Second-order bounds on the kinetic energy of CBr₂

CBr₂ lies in the yz plane, with z pointing from C along the bisector of its two equal bonds. It has C–Br = 1.90 Å and ∠BrCBr = 111°. Ĥ is the Coulomb Hamiltonian of 10 electrons (66 more are frozen) in 7 orbitals: 14a₁² 5b₁² 5a₂² 13b₂² 15a₁² of Hartree–Fock (RHF) in cc-pVDZ, and the span of their 2 most occupied MP2 natural virtuals. Its rounded integrals define a finite-basis problem, not the continuum one. Energies are in Eh, with totals counted from E(RHF) = −5182.520 Eh. The Fock levels are 14a₁ −0.527 (69% on Br), 5b₁ −0.495 (85% on Br), 5a₂ −0.437 (100% on Br), 13b₂ −0.422 (99% on Br), 15a₁ −0.382 (55% on Br), 6b₁ 0.078 (82% on C) and 16a₁ 0.292. Percentages are uncertified weights of orbitals on sets of like atoms and, below, of vectors in excitations i → a of the RHF determinant (only the largest are listed).

ψ is the lowest of 59 ¹A₁ states (in C₂v), and A is the kinetic energy, ½Σp² over the 10 active electrons (in Eh). Operators are projected on these states. Enclose ⟨A⟩ in ψ with a width quadratic in the error of the trial states φ: the normalized Møller–Plesset wavefunctions through a given order. A sharp floor under the second level may be used. Bounds are rounded outwards. Widths are taken from the printed bounds; other table entries, intermediate steps and diagnostics use unrounded values.

As exceptions, shares of the width and ratios quoted in the text come from the printed numbers. The bound s on the sine of φ's angle to ψ is rounded up.

The one-electron matrix of A has the rounded eigenvalues 1.076, 1.652, 2.51, 2.547, 2.728, 3.094, 3.297. Filling the unrounded ones from either end with 5 pairs gives A₋ = 21.02 ≤ A ≤ A₊ = 28.35. The second ¹A₁ level (69% 5b₁ → 6b₁), rounded down, is β = 0.286. A verified Cholesky factorization of Ĥ − β plus a rank-one term proves that only ψ lies below it (this step needs the whole matrix, and is not timed below). Let E and a be the means in φ, r = (Ĥ − E)φ, σ = ‖r‖ and f = (A − a)φ. By Temple and Eckart, the sine of φ's angle to ψ is at most s = σ/√(σ² + (β − E)²).

For x ⊥ φ, subtracting [Ĥ, |x⟩⟨φ| − |φ⟩⟨x|] from A leaves ⟨A⟩ unchanged since ψ is an eigenstate (the hypervirial theorem). In φ, the mean becomes a′ = a − 2⟨r, x⟩ and the spread ρ = ‖f − Kx‖, where K is Ĥ − E projected off φ. Splitting ψ along and across φ then puts ⟨A⟩ between a′ ∓ 2sρ + s²(A∓ − a′ ∓ 2σ‖x‖), and solving Kx ≈ f removes the term linear in s.

Order 3 has E = −0.0226 and σ = 0.01042, so s = 0.01042/√(0.01042² + 0.3086²) ≈ 0.0338. It has a = 23.17928, ‖f‖ = 1.488 and ⟨r, f⟩ = 0.00347. On f, K has mean 0.44849 and root mean square 0.49892, so the best multiple is x = (0.44849/0.49892²) f = 1.80 f, with ρ = 1.488×√(1 − (0.44849/0.49892)²) ≈ 0.652. With x minimizing ρ among m vectors f, Kf, …:
m | ms | ρ | ‖x‖ | a′ | 2sρ | lower | upper
0 | – | 1.49 | 0 | 23.17928 | 0.100 | 23.07 | 23.29
1 | 0.1 | 0.652 | 2.68 | 23.16679 | 0.0440 | 23.120 | 23.217
2 | 0.4 | 0.278 | 3.67 | 23.15304 | 0.0187 | 23.131 | 23.178
4 | 0.7 | 0.0581 | 4.03 | 23.14595 | 0.00392 | 23.139 | 23.156
8 | 1 | 0.00265 | 4.06 | 23.14574 | 0.000179 | 23.1430 | 23.1520
16 | 1 | 1.96×10⁻⁶ | 4.06 | 23.14578 | 1.32×10⁻⁷ | 23.1432 | 23.1518

At m = 8 the bounds are 23.14574 − 0.000179 − 0.00114×(2.126 + 0.085) and 23.14574 + 0.000179 + 0.00114×(5.204 + 0.085). The two terms in ρ are then 4.0% of the width, against 91% at m = 0. The last x is 94% 5b₁ → 6b₁, and its largest contribution to a′ − a is −0.028 (5b₁ → 6b₁).

Diagonalization gives 23.14626, from which these errors are counted. Each row uses the first m within 15% of its best width, and the last column divides its width by 0.105, the distance from RHF's 23.251 to the uncertified true 23.146 (A₋ or A₊ marks a bound no better than that):
φ | dimension | σ | s | error of a | of the last a′ | width at m = 0 | m used | lower | upper | relative width
RHF | 1 | 0.144 | 0.450 | 0.10 | −0.057 | 4.5 | 4 | 22.2 | 24.6 | 23
order 1 | 22 | 0.0457 | 0.148 | 0.12 | −0.0087 | 1.2 | 8 | 23.08 | 23.27 | 1.8
order 2 | 59 | 0.0203 | 0.0659 | 0.062 | −0.0019 | 0.43 | 8 | 23.134 | 23.168 | 0.32
order 3 | 59 | 0.0104 | 0.0338 | 0.033 | −0.00048 | 0.22 | 8 | 23.1430 | 23.1520 | 0.086
order 4 | 59 | 0.00557 | 0.0181 | 0.017 | −0.00013 | 0.12 | 8 | 23.1453 | 23.1480 | 0.026
order 6 | 59 | 0.00169 | 0.00549 | 0.0039 | −9.1×10⁻⁶ | 0.034 | 16 | 23.14618 | 23.14641 | 0.0022

From order 1 to order 6, s falls 27-fold, the plain width 35-fold and the corrected one 830-fold. The RHF value, 23.251093, is first excluded by order 2, and order 6 proves that correlation in this space lowers ⟨A⟩ by 0.10468 to 0.10492 Eh. Of the uncertified shift, −0.105, changes of occupation (chiefly 14a₁ −0.009, 5b₁ −0.019, 15a₁ −0.022, 6b₁ +0.035 and 16a₁ +0.023) supply 0.021. The other −0.126 is off-diagonal, A_pq times the density matrix, with its largest term from 5b₁–6b₁ (2×1.11×(−0.0689) ≈ −0.15).

Changing ∠BrCBr from 111°, with new orbitals, order 6 gives:
∠BrCBr | RHF | range | s | m | ρ | a′ | lower | upper
120° | 23.16 | [20.84, 28.37] | 0.0068 | 16 | 2.2×10⁻⁶ | 23.05626 | 23.05616 | 23.05651
140° | 23.03 | [20.59, 28.24] | 0.013 | 16 | 6.1×10⁻⁶ | 22.9208 | 22.9204 | 22.9217
160° | 22.83 | [20.3, 27.9] | 0.022 | 16 | 1.2×10⁻⁵ | 22.7231 | 22.7220 | 22.7256

So ⟨A⟩ falls at each step from 111° to 160°.